Three Coulomb attractions of strengths 1, 1 and 4 between masses 1, 2 and 12

In the 3D continuum (ħ = 1), three particles with masses 1, 2 and 12 have
H = p₁²/2 + p₂²/4 + p₃²/24 − 1/r₁₂ − 1/r₁₃ − 4/r₂₃.
E is the bottom of the spectrum at zero total momentum.

Final and intermediate bounds are rounded outwards (lower ones down, upper ones up), with their coefficients rounded in the safe direction and the minima after the result to the nearest. Gaps come from the printed bounds.

1. Pairs. If the momentum k is conjugate to a separation r, then ak² − g/r is a hydrogen atom, so at least −g²/(4a). A sum of such terms is at least the sum of their minima. If each particle splits its kinetic energy equally among its pairs, they get a = 3/8, 13/48, 7/48, and E ≥ −(1/(3/8) + 1/(13/48) + 16/(7/48))/4 = −7922/273 ≥ −29.02.

2. Pairs at zero total momentum. Each of these momenta is conjugate to its pair's separation, and is squared using p₁ + p₂ + p₃ = 0:
k₁₂ = 0.95p₁ − p₂/20, k₁₂² = 0.95p₁² + p₂²/20 − 0.0475p₃²
k₁₃ = p₁, k₁₃² = p₁²
k₂₃ = 0.81p₂ − 0.19p₃, k₂₃² = −0.1539p₁² + 0.81p₂² + 0.19p₃²
The kinetic energy is at least 0.288k₁₂² + 0.271k₁₃² + 0.29k₂₃², term by term:
p₁²: 0.95·0.288 + 0.271 − 0.1539·0.29 ≤ 1/2
p₂²: 0.05·0.288 + 0.81·0.29 ≤ 1/4
p₃²: −0.0475·0.288 + 0.19·0.29 ≤ 1/24
So E ≥ −(1/0.288 + 1/0.271 + 16/0.29)/4 ≥ −15.59.

3. Local energy. The positive ψ = exp(−2r₁₂/3 − 12r₁₃/13 − 48r₂₃/7) cancels every 1/r, and by Barta's inequality E is at least the least value of
Hψ/ψ = −1/3 − 6/13 − 96/7 − (8/13)·cos θ₁ − (16/7)·cos θ₂ − (48/91)·cos θ₃,
where θᵢ is the triangle's angle at i. With unit vectors eᵢ along the opposite sides, taken round the triangle, Σ wᵢ cos θᵢ = w₁w₂w₃(Σ 1/wᵢ² − |Σ eᵢ/wᵢ|²)/2. Dropping the square leaves ((16/7)·(8/13)/(48/91) + (16/7)·(48/91)/(8/13) + (8/13)·(48/91)/(16/7))/2 = 59224/24843. So E ≥ −16.90.

4. A trial state. Any state's mean energy bounds E from above. Put r₁₂ = x + y, r₁₃ = x + z, r₂₃ = y + z, with volume r₁₂r₁₃r₂₃ dx dy dz. For the weight exp(−αx − βy − γz), let Π = αβγ. In units of 1/Π³, the overlap (the integral of 1) is 2(α + β + γ)(αβ + αγ + βγ) − 4Π, and the integral of 1/r₁₂ is 2α²β² + (α + β + γ)Π. By parts, ψ = e^(−F) has ⟨p²⟩ = ⟨∇²F⟩/2. Take ψ = exp(−r₁₂/2 − 3r₁₃/2 − 15r₂₃/2).
ψ² has (α, β, γ) = (4, 16, 18), Π = 1152 and overlap 2·38·424 − 4·1152 = 27616. 1/r₁₂ gives 2·64² + 43776 = 51968, 1/r₁₃ gives 2·72² + 43776 = 54144 and 1/r₂₃ gives 2·288² + 43776 = 209664.
Then p₁² gives (1/2)·51968 + (3/2)·54144 = 107200, p₂² gives (1/2)·51968 + (15/2)·209664 = 1598464 and p₃² gives (3/2)·54144 + (15/2)·209664 = 1653696. The kinetic energy is (1/2)·107200 + (1/4)·1598464 + (1/24)·1653696 = 522120 and the net attraction is 51968 + 54144 + 4·209664 = 944768.
Multiplying the exponents by λ gives ⟨H⟩ ≤ 18.907λ² − 34.210λ. At λ ≈ 0.9047, E ≤ −34.210²/(4·18.907) ≤ −15.47.

Result: −15.59 ≤ E ≤ −15.47. Relative to the trial state's total binding, 15.47, the gaps are 87.6% (equal shares), 0.78% (tuned shares) and 9.2% (local energy). A large basis gives −15.48 (uncertified), 0.11 above the lower bound and 0.01 below the upper.

Since ⟨k²⟩ ≥ ⟨1/r⟩², step 2 also shows that the true ground state has Σ a(⟨1/r⟩ − g/(2a))² ≤ 15.59 − 15.47 = 0.12. Hence
⟨1/r₁₂⟩ lies within √(0.12/0.288) of 1/(2·0.288), so between 1.09 and 2.39; the trial state has 1.70.
⟨1/r₁₃⟩ lies within √(0.12/0.271) of 1/(2·0.271), so between 1.17 and 2.52; the trial state has 1.77.
⟨1/r₂₃⟩ lies within √(0.12/0.29) of 4/(2·0.29), so between 6.25 and 7.54; the trial state has 6.87.

Second case. Three particles with masses 1, 2 and 12 have
H = p₁²/2 + p₂²/4 + p₃²/24 − 1/r₁₂ − 2/r₁₃ − 1/r₂₃.

1. Pairs. If each particle splits its kinetic energy equally among its pairs, they get a = 3/8, 13/48, 7/48, and E ≥ −(1/(3/8) + 4/(13/48) + 1/(7/48))/4 = −1658/273 ≥ −6.074.

2. Pairs at zero total momentum.
k₁₂ = 0.53p₁ − 0.47p₂, k₁₂² = 0.53p₁² + 0.47p₂² − 0.2491p₃²
k₁₃ = 5p₁/6 − p₃/6, k₁₃² = 5p₁²/6 − 5p₂²/36 + p₃²/6
k₂₃ = 0.8p₂ − p₃/5, k₂₃² = −0.16p₁² + 0.8p₂² + p₃²/5
The kinetic energy is at least 0.303k₁₂² + 0.447k₁₃² + 0.212k₂₃², term by term:
p₁²: 0.53·0.303 + (5/6)·0.447 − 0.16·0.212 ≤ 1/2
p₂²: 0.47·0.303 − (5/36)·0.447 + 0.8·0.212 ≤ 1/4
p₃²: −0.2491·0.303 + (1/6)·0.447 + 0.2·0.212 ≤ 1/24
So E ≥ −(1/0.303 + 4/0.447 + 1/0.212)/4 ≥ −4.242.

3. Local energy. The positive ψ = exp(−2r₁₂/3 − 24r₁₃/13 − 12r₂₃/7) cancels every 1/r, and by Barta's inequality E is at least the least value of
Hψ/ψ = −1/3 − 24/13 − 6/7 − (16/13)·cos θ₁ − (4/7)·cos θ₂ − (24/91)·cos θ₃,
where θᵢ is the triangle's angle at i. With unit vectors eᵢ along the opposite sides, taken round the triangle, Σ wᵢ cos θᵢ = w₁w₂w₃(Σ 1/wᵢ² − |Σ eᵢ/wᵢ|²)/2. Here that vector's length is at least 91/24 − 13/16 − 7/4 ≥ 0, so the cosine terms are largest on a line with particle 3 in the middle, where they give 16/13 + 4/7 − 24/91 = 20/13. So E ≥ −4.576.

4. A trial state. Take ψ = exp(−r₁₂/2 − 2r₁₃ − 2r₂₃).
ψ² has (α, β, γ) = (5, 5, 8), Π = 200 and overlap 2·18·105 − 4·200 = 2980. 1/r₁₂ gives 2·25² + 3600 = 4850, 1/r₁₃ gives 2·40² + 3600 = 6800 and 1/r₂₃ gives 2·40² + 3600 = 6800.
Then p₁² gives (1/2)·4850 + 2·6800 = 16025, p₂² gives (1/2)·4850 + 2·6800 = 16025 and p₃² gives 2·6800 + 2·6800 = 27200. The kinetic energy is (1/2)·16025 + (1/4)·16025 + (1/24)·27200 = 157825/12 and the net attraction is 4850 + 2·6800 + 6800 = 25250.
Multiplying the exponents by λ gives ⟨H⟩ ≤ 4.4135λ² − 8.4731λ. At λ ≈ 0.9599, E ≤ −8.4731²/(4·4.4135) ≤ −4.066.

Result: −4.242 ≤ E ≤ −4.066. Relative to the trial state's total binding, 4.066, the gaps are 49.4% (equal shares), 4.3% (tuned shares) and 12.5% (local energy). A large basis gives −4.078 (uncertified).

In the trial state at λ = 0.9599, ⟨p₁²⟩ ≈ 4.9549, ⟨p₂²⟩ ≈ 4.9549 and ⟨p₃²⟩ ≈ 8.4102. The pair terms of step 2 then average:
12: 0.303·2.8599 − 1.5623 ≈ −0.696, against the minimum −0.825
13: 0.447·4.8426 − 2·2.1904 ≈ −2.216, against the minimum −2.237
23: 0.212·4.8532 − 2.1904 ≈ −1.162, against the minimum −1.179

Third case. Three particles with masses 1, 2 and 12 have
H = p₁²/2 + p₂²/4 + p₃²/24 − 1/r₁₂ − 3/r₁₃ − 1/r₂₃.

1. Pairs. If each particle splits its kinetic energy equally among its pairs, they get a = 3/8, 13/48, 7/48, and E ≥ −(1/(3/8) + 9/(13/48) + 1/(7/48))/4 = −2918/273 ≥ −10.689.

2. Pairs at zero total momentum.
k₁₂ = 0.4p₁ − 0.6p₂, k₁₂² = 0.4p₁² + 0.6p₂² − 0.24p₃²
k₁₃ = 5p₁/6 − p₃/6, k₁₃² = 5p₁²/6 − 5p₂²/36 + p₃²/6
k₂₃ = 0.9p₂ − p₃/10, k₂₃² = −0.09p₁² + 0.9p₂² + p₃²/10
The kinetic energy is at least 0.251k₁₂² + 0.499k₁₃² + 0.187k₂₃², term by term:
p₁²: 0.4·0.251 + (5/6)·0.499 − 0.09·0.187 ≤ 1/2
p₂²: 0.6·0.251 − (5/36)·0.499 + 0.9·0.187 ≤ 1/4
p₃²: −0.24·0.251 + (1/6)·0.499 + 0.1·0.187 ≤ 1/24
So E ≥ −(1/0.251 + 9/0.499 + 1/0.187)/4 ≥ −6.842.

3. Local energy. The positive ψ = exp(−2r₁₂/3 − 36r₁₃/13 − 12r₂₃/7) cancels every 1/r, and by Barta's inequality E is at least the least value of
Hψ/ψ = −1/3 − 54/13 − 6/7 − (24/13)·cos θ₁ − (4/7)·cos θ₂ − (36/91)·cos θ₃,
where θᵢ is the triangle's angle at i. With unit vectors eᵢ along the opposite sides, taken round the triangle, Σ wᵢ cos θᵢ = w₁w₂w₃(Σ 1/wᵢ² − |Σ eᵢ/wᵢ|²)/2. Here that vector's length is at least 91/36 − 13/24 − 7/4 ≥ 0, so the cosine terms are largest on a line with particle 3 in the middle, where they give 24/13 + 4/7 − 36/91 = 184/91. So E ≥ −7.367.

4. A trial state. Take ψ = exp(−r₁₂/2 − 5r₁₃/2 − 2r₂₃).
ψ² has (α, β, γ) = (6, 5, 9), Π = 270 and overlap 2·20·129 − 4·270 = 4080. 1/r₁₂ gives 2·30² + 5400 = 7200, 1/r₁₃ gives 2·54² + 5400 = 11232 and 1/r₂₃ gives 2·45² + 5400 = 9450.
Then p₁² gives (1/2)·7200 + (5/2)·11232 = 31680, p₂² gives (1/2)·7200 + 2·9450 = 22500 and p₃² gives (5/2)·11232 + 2·9450 = 46980. The kinetic energy is (1/2)·31680 + (1/4)·22500 + (1/24)·46980 = 46845/2 and the net attraction is 7200 + 3·11232 + 9450 = 50346.
Multiplying the exponents by λ gives ⟨H⟩ ≤ 5.7409λ² − 12.339λ. At λ ≈ 1.075, E ≤ −12.339²/(4·5.7409) ≤ −6.630.

Result: −6.842 ≤ E ≤ −6.630. Relative to the trial state's total binding, 6.630, the gaps are 61.2% (equal shares), 3.2% (tuned shares) and 11.1% (local energy). A large basis gives −6.644 (uncertified).

In the trial state at λ = 1.075, ⟨p₁²⟩ ≈ 8.9731, ⟨p₂²⟩ ≈ 6.3729 and ⟨p₃²⟩ ≈ 13.307. The pair terms of step 2 then average:
12: 0.251·4.2193 − 1.8971 ≈ −0.838, against the minimum −0.996
13: 0.499·8.8103 − 3·2.9594 ≈ −4.482, against the minimum −4.509
23: 0.187·6.2587 − 2.4899 ≈ −1.320, against the minimum −1.337